A stack of three layers of electrons

Fermions with the Coulomb interaction fill parallel planes, each with density 1/(πr_s²) and a neutralizing background in that plane, with no tunnelling. In Hartree units, we bound the ground-state energy per particle, ε, for d = 10, 20 and 50.

Layer | Height z | Charge | r_s | Flavours | Principal masses
1 | 0 | −1 | 20 | 2 | 1, 9
2 | d | −1 | 40 | 2 | 0.5
3 | 2d | −1 | 30 | 6 | 5

Bounds on ε are rounded outwards (lower ones down, upper ones up). Gaps and the trial's gain come from the printed numbers.

A layer with ν flavours has kinetic energy at least t = 1/(ν m r_s²), and its Fermi sea has the exchange energy −8/(3π√ν r_s), with m the masses' geometric mean and exchange reduced by the ellipse. From above, each layer is independently a sea, a polarized sea or a crystal (a polarized determinant of Gaussians on a triangular lattice). Let x be its share of the particles.

Layer | Share x | t | Exchange | Best state | Kinetic | Potential
1 | 36/61 | 0.000417 | −0.0279 | crystal | 0.00385 | −0.05139
2 | 9/61 | 0.000625 | −0.0150 | crystal | 0.00296 | −0.02532
3 | 16/61 | 0.0000370 | −0.0116 | crystal | 0.00117 | −0.03555
So Σxt = 0.00035 and ε ≤ −0.0403.

From below (Onsager, Lieb–Narnhofer), smear each charge of layer i, and its background, over a ball of radius Rᵢ, and let zᵢⱼ be the layers' distances. By Newton's theorem that can only lower repulsion. The smeared energy is positive, once the self-energies 3x/(5R) are added. A sheet's potential is −2πn|z|, so unsmearing the backgrounds costs xᵢ⟨|zᵢⱼ + h − h′| − zᵢⱼ⟩/r_s,j² for each ordered pair of layers, h and h′ being heights in their balls. Within a layer that's 18xR/(35r_s²). For hollow shells 3/5 and 18/35 become 1/2 and 2/3.

d = 10 | 1 | 2 | 3
R | 18.9 | 19.1 | 22
R/r_s | 0.95 | 0.48 | 0.73
self-energy | 0.01874 | 0.00463 | 0.00715
own background | 0.01434 | 0.00091 | 0.00330
The overlap 1–2 (18.9 + 19.1 > 10) costs 0.00205, 2–3 (19.1 + 22 > 10) costs 0.00111 and 1–3 (18.9 + 22 > 20) costs 0.00077. So ε ≥ 0.00035 − 0.03052 − 0.01855 − 0.00393, which certifies −0.0527.

d = 20 | 1 | 2 | 3
R | 21 | 24 | 28
R/r_s | 1.1 | 0.60 | 0.93
self-energy | 0.01686 | 0.00369 | 0.00562
own background | 0.01593 | 0.00114 | 0.00420
The overlap 1–2 (21 + 24 > 20) costs 0.00070 and 2–3 (24 + 28 > 20) costs 0.00057. The remaining overlap 1–3 costs less than 0.00001. So ε ≥ 0.00035 − 0.02617 − 0.02127 − 0.00128, which certifies −0.0484.

d = 50 | 1 | 2 | 3
R | 22 | 40 | 32
R/r_s | 1.1 | 1.0 | 1.1
self-energy | 0.01610 | 0.00221 | 0.00492
own background | 0.01669 | 0.00190 | 0.00480
The overlap 2–3 (40 + 32 > 50) costs 0.00003. The remaining overlap 1–2 costs less than 0.00001. So ε ≥ 0.00035 − 0.02323 − 0.02339 − 0.00004, which certifies −0.0464.

ε ≥ | d = 10 | d = 20 | d = 50
equal shells | −0.0552 (R = 15.7) | −0.0509 (R = 18) | −0.0495 (R = 20)
unequal shells | −0.0550 | −0.0504 | −0.0482
unequal balls | −0.0527 | −0.0484 | −0.0464
best gap/0.0407, the trial's gain over Σxt | 30% | 20% | 15%